Two strictly correlated electrons in a nanocrystal of 15 cubes

In continuous space, the density ρ is constant on unit cubes, listed with their lowest corners: A (1,0,0) 0.5, B (1,0,1) 0.2, C (2,1,1) 0.1, D (3,1,1) 0.1, E (0,2,1) 0.1, F (1,2,1) 0.1, G (0,3,1) 0.1, H (1,3,1) 0.1, J (1,4,1) 0.1, K (1,1,2) 0.1, L (0,2,2) 0.1, M (1,2,2) 0.1, P (1,3,2) 0.1, Q (2,3,2) 0.1, R (1,1,3) 0.1. Pairs at distance d repel with w = 1/d. V is the least mean repulsion of any plan, a joint distribution of the 2 positions with density ρ.

Bounds on V are rounded outwards (lower ones down, upper ones up). Gaps come from the printed numbers.

With ∫rρ = (3.1, 3.8, 3.2) and ∫r²ρ = 23.20, the mean d² of a pair is at most 2(23.20 − 34.29/2) ≈ 12.1, which would need a fixed centre of mass. As w is falling and convex in d², V ≥ 0.287.

A plan on cell centres becomes a continuous one, with the same distances, when all particles slide together across their cells. This one gives V ≤ 0.335:
probability | cells | d² | repulsion, rounded
0.1 | AF | 5 | 0.447
0.1 | AL | 9 | 0.333
0.1 | AM | 8 | 0.354
0.1 | AP | 13 | 0.277
0.1 | AR | 10 | 0.316
0.1 | BH | 9 | 0.333
0.1 | BQ | 11 | 0.302
0.1 | CG | 8 | 0.354
0.1 | DE | 10 | 0.316
0.1 | JK | 10 | 0.316

For a lower bound, take any plan and round each coordinate up or down at random, independently and without bias, to a mesh of spacing h. That adds a variance of h²/6 on average, so if w″ ≤ κ the repulsion rises by at most κh²/6 for each pair and axis, or κh²/2 in all. Lowering 1/d to (3c² − d²)/(2c³) for d < c makes κ = 2/c³. Whatever the plan, each cell's weight goes equally to its corners, giving node occupations m. So for any potential u on the nodes, the rounded plan costs at least the mesh bound, Σmu + min(repulsion − Σu), minimized over all their configurations. For h = 1 and c = 3.3, with an optimal u rounded:
y = 0, z = 0, x = 1, 2: m = 0.0625, 0.0625; u = 0.068, 0.062
y = 1, z = 0, x = 1, 2: m = 0.0625, 0.0625; u = 0.106, 0.099
y = 0, z = 1, x = 1, 2: m = 0.0875, 0.0875; u = 0.102, 0.096
y = 1, z = 1, x = 1, 2, 3, 4: m = 0.0875, 0.1, 0.025, 0.0125; u = 0.152, 0.162, 0.108, 0.051
y = 2, z = 1, x = 0, 1, 2, 3, 4: m = 0.0125, 0.025, 0.025, 0.025, 0.0125; u = 0.096, 0.166, 0.176, 0.134, 0.065
y = 3, z = 1, x = 0, 1, 2: m = 0.025, 0.05, 0.025; u = 0.082, 0.132, 0.134
y = 4, z = 1, x = 0, 1, 2: m = 0.0125, 0.0375, 0.025; u = 0.032, 0.066, 0.068
y = 5, z = 1, x = 1, 2: m = 0.0125, 0.0125; u = 0, 0.003
y = 0, z = 2, x = 1, 2: m = 0.025, 0.025; u = 0.096, 0.099
y = 1, z = 2, x = 1, 2, 3, 4: m = 0.0375, 0.05, 0.025, 0.0125; u = 0.162, 0.165, 0.114, 0.065
y = 2, z = 2, x = 0, 1, 2, 3, 4: m = 0.025, 0.0625, 0.05, 0.025, 0.0125; u = 0.107, 0.18, 0.19, 0.148, 0.072
y = 3, z = 2, x = 0, 1, 2, 3: m = 0.0375, 0.0875, 0.0625, 0.0125; u = 0.088, 0.134, 0.128, 0.094
y = 4, z = 2, x = 0, 1, 2, 3: m = 0.0125, 0.05, 0.05, 0.0125; u = 0.034, 0.068, 0.063, 0.044
y = 5, z = 2, x = 1, 2: m = 0.0125, 0.0125; u = 0.003, 0.01
y = 1, z = 3, x = 1, 2: m = 0.025, 0.025; u = 0.124, 0.127
y = 2, z = 3, x = 0, 1, 2: m = 0.0125, 0.05, 0.0375; u = 0.072, 0.132, 0.125
y = 3, z = 3, x = 0, 1, 2, 3: m = 0.0125, 0.0375, 0.0375, 0.0125; u = 0.056, 0.096, 0.09, 0.066
y = 4, z = 3, x = 1, 2, 3: m = 0.0125, 0.025, 0.0125; u = 0.034, 0.044, 0.02
y = 1, z = 4, x = 1, 2: m = 0.0125, 0.0125; u = 0.055, 0.065
y = 2, z = 4, x = 1, 2: m = 0.0125, 0.0125; u = 0.066, 0.059
Rounded down, Σmu is 0.2162 and the minimum is 0.0702, with particles at (1, 3, 1) and (4, 1, 2).

Finer meshes, with upper bounds from sliding plans across cells of side h (the best of which stands for V in gap/V), give
h | nodes | c | mesh bound | κh²/2, rounded up | V ≥ | V ≤ | gap/V | time
1 | 60 | 3.3 | 0.286 | 0.028 | 0.258 | 0.335 | 25% | 0.03 s
1/2 | 269 | 3.1 | 0.3013 | 0.0084 | 0.2929 | 0.3151 | 7.1% | 0.1 s
1/3 | 718 | 3 | 0.3047 | 0.0042 | 0.3005 | 0.3117 | 3.6% | 0.7 s
1/4 | 1497 | 2.9 | 0.3065 | 0.0026 | 0.3039 | 0.3105 | 2.1% | 3 s

Averages over the finest plan (uncertified):
one electron in | its partner's position | distance
A, around (1.5, 0.5, 0.5) | (1.5, 2.8, 2.5) | 3.3
B, around (1.5, 0.5, 1.5) | (1.5, 3.8, 1.6) | 3.4
C, around (2.5, 1.5, 1.5) | (0.3, 3.0, 1.9) | 3.0
D, around (3.5, 1.5, 1.5) | (0.6, 2.3, 1.7) | 3.2
E, around (0.5, 2.5, 1.5) | (3.1, 1.4, 1.7) | 3.1
F, around (1.5, 2.5, 1.5) | (1.7, 0.6, 1.8) | 2.8
G, around (0.5, 3.5, 1.5) | (2.1, 1.0, 1.6) | 3.2
H, around (1.5, 3.5, 1.5) | (1.4, 0.3, 1.4) | 3.3
J, around (1.5, 4.5, 1.5) | (1.5, 1.0, 1.8) | 3.6
K, around (1.5, 1.5, 2.5) | (1.5, 2.7, 0.8) | 3.1
L, around (0.5, 2.5, 2.5) | (2.4, 1.1, 0.8) | 3.1
M, around (1.5, 2.5, 2.5) | (1.5, 0.4, 0.3) | 3.2
P, around (1.5, 3.5, 2.5) | (1.6, 0.6, 0.7) | 3.5
Q, around (2.5, 3.5, 2.5) | (1.2, 0.7, 0.8) | 3.6
R, around (1.5, 1.5, 3.5) | (1.5, 1.6, 0.7) | 3.0